The one-dimensional soft-Coulomb model of H₄

Four electrons on a continuous line repel by w(r) = 1/√(r² + 0.5625), in atomic units. Fixed nuclei of charges 1, 1, 1 and 1 at x = −4.75, −3.25, 0.75 and 4.75 attract each with v(x) = −1/√((x + 4.75)² + 0.5625) − 1/√((x + 3.25)² + 0.5625) − 1/√((x − 0.75)² + 0.5625) − 1/√((x − 4.75)² + 0.5625). E is the lowest singlet, and E′ the lowest triplet. Nuclear repulsion is not included.

Bounds, including those on v, orbital energies and Onsager's cost, are rounded outwards (lower ones down, upper ones up). Gaps and the percentage recovered come from the printed numbers.

Cutting the line at ±13 with Neumann conditions can only lower E, and v ≥ −0.352 outside. With one, two, three or four electrons out there, their repulsion dropped and the rest bounded as below, the energy is at least −4.309 − 0.352 = −4.661, −3.315 − 2 × 0.352 = −4.019, −1.970 − 3 × 0.352 = −3.026 or −4 × 0.352 = −1.408. So a lower bound for |x| < 13 holds on the whole line, up to −4.661.

At the nuclei, v(−4.75) = −4/3 − 1/√2.8125 − 1/√30.8125 − 1/√90.8125 = −2.215, v(−3.25) = −1/√2.8125 − 4/3 − 1/√16.5625 − 1/√64.5625 = −2.300, v(0.75) = −1/√30.8125 − 1/√16.5625 − 4/3 − 1/√16.5625 = −2.005 and v(4.75) = −1/√90.8125 − 1/√64.5625 − 1/√16.5625 − 4/3 = −1.808. Inside the cuts, orbitals 1 to 6 have energies of at least −1.970, −1.568, −1.366, −1.312, −0.960, −0.753. Dropping w gives E ≥ −2 × 1.970 − 2 × 1.568 = −7.076.

Onsager: w is positive definite, so the four electrons with countercharges 0.8, 0.8, 0.8 and 0.8 at −4.75, −3.25, 0.75 and 4.75 have energy ≥ 0, self-terms included. In place of their repulsion, v becomes −0.2/√((x + 4.75)² + 0.5625) − 0.2/√((x + 3.25)² + 0.5625) − 0.2/√((x − 0.75)² + 0.5625) − 0.2/√((x − 4.75)² + 0.5625), at a cost of ½(4 + 0.8² + 0.8² + 0.8² + 0.8²)w(0) + 0.64w(1.5) + 1.28w(4) + 0.64w(5.5) + 0.64w(8) + 0.64w(9.5) ≤ 5.332. The new levels inside the cuts give E ≥ −2 × 0.338 − 2 × 0.256 − 5.332 = −6.520, recovering 27% of w's effect (about 2.03).

A preliminary trial state gives E ≤ −5.03. Bazley's inequality w ≥ P[P(w + c)⁻¹P]⁻¹P − c holds for any projection P and shift c > 0. If P keeps the orbital products with energy under the cutoff −5.03 + 6c, all others stay at or above −5.03, and a finite matrix gives the bound. Projected singly, the pairs in the orbitals (1,1,2,2), even or odd under exchange, would trade means for harmonic means:
pair | number | ⟨w⟩ | 1/⟨1/(w + 0.02)⟩ − 0.02
(1,1) even | 1 | 0.875 | 0.741
(1,2) odd | 3 | 0.272 − 0.018 ≈ 0.254 | 0.222
(1,2) even | 1 | 0.272 + 0.018 ≈ 0.290 | 0.230
(2,2) even | 1 | 0.753 | 0.537
First order is about −7.076 + 0.875 + 3 × 0.254 + 0.290 + 0.753 ≈ −4.396. The cutoff −4.91 keeps 165 singlets and gives −5.073. The best trial state's main configurations in the first eight orbitals have these uncertified weights.
orbitals | energy | in that matrix's lowest state | in the best trial state
(1,1,2,3) | −2 × 1.970 − 1.568 − 1.366 = −6.874 | 0.4614 | 0.4505
(1,1,2,4) | −2 × 1.970 − 1.568 − 1.312 = −6.820 | 0.2900 | 0.2830
(1,1,2,2) | −2 × 1.970 − 2 × 1.568 = −7.076 | 0.1112 | 0.1090
(1,1,4,4) | −2 × 1.970 − 2 × 1.312 = −6.564 | 0.0271 | 0.0270
(1,1,2,5) | −2 × 1.970 − 1.568 − 0.960 = −6.468 | 0.0190 | 0.0180
(1,1,2,6) | −2 × 1.970 − 1.568 − 0.753 = −6.261 | 0.0119 | 0.0114
(1,2,3,4) | −1.970 − 1.568 − 1.366 − 1.312 = −6.216 | 0.0103 | 0.0100
all others | – | 0.0691 | 0.0911

Rayleigh–Ritz with walls at ±13 gives upper bounds, and gaps are relative to w's effect, 2.03.
c | cutoff | Neumann states | lower | upper | gap | time
0.02 | −4.91 | 165 | −5.073 | −5.042 | 1.5% | 0.12 s
0.15 | −4.13 | 492 | −5.060 | −5.047 | 0.64% | 0.29 s
0.3 | −3.23 | 1340 | −5.0551 | −5.0494 | 0.28% | 1.5 s
So −5.0551 ≤ E ≤ −5.0494. The trial state has ⟨Σw⟩ ≈ 1.71 and largest natural occupations 1.940, 1.320, 0.676, 0.056, with 1.02, 0.99, 0.99 and 1.00 electrons nearest to x = −4.75, −3.25, 0.75 and 4.75.

The same method encloses the other state.
state | bound without w (inside the cuts) | main orbitals and weight | lower | upper | minus E
lowest triplet | −6.874 | (1,1,2,3), 45% | −5.0475 | −5.0383 | [0.0019, 0.0168]

Moving the four nuclei gives:
spacings | nuclear repulsion | that plus E | E′ − E (≥ 0 by Lieb–Mattis)
0.5, 3, 3 | 2.3537 | [−3.422, −3.406] | [0.043, 0.076]
1, 3.5, 3.5 | 1.8444 | [−3.556, −3.543] | [0.009, 0.040]
1.5, 4, 4 | 1.49726 | [−3.5579, −3.5521] | [0.0019, 0.0168]
2, 4.5, 4.5 | 1.2608 | [−3.5132, −3.5057] | [0, 0.0130]
3, 5.5, 5.5 | 0.9629 | [−3.4269, −3.4242] | [0, 0.0032]
So along this path the total has a local minimum between (0.5, 3, 3) and (2, 4.5, 4.5).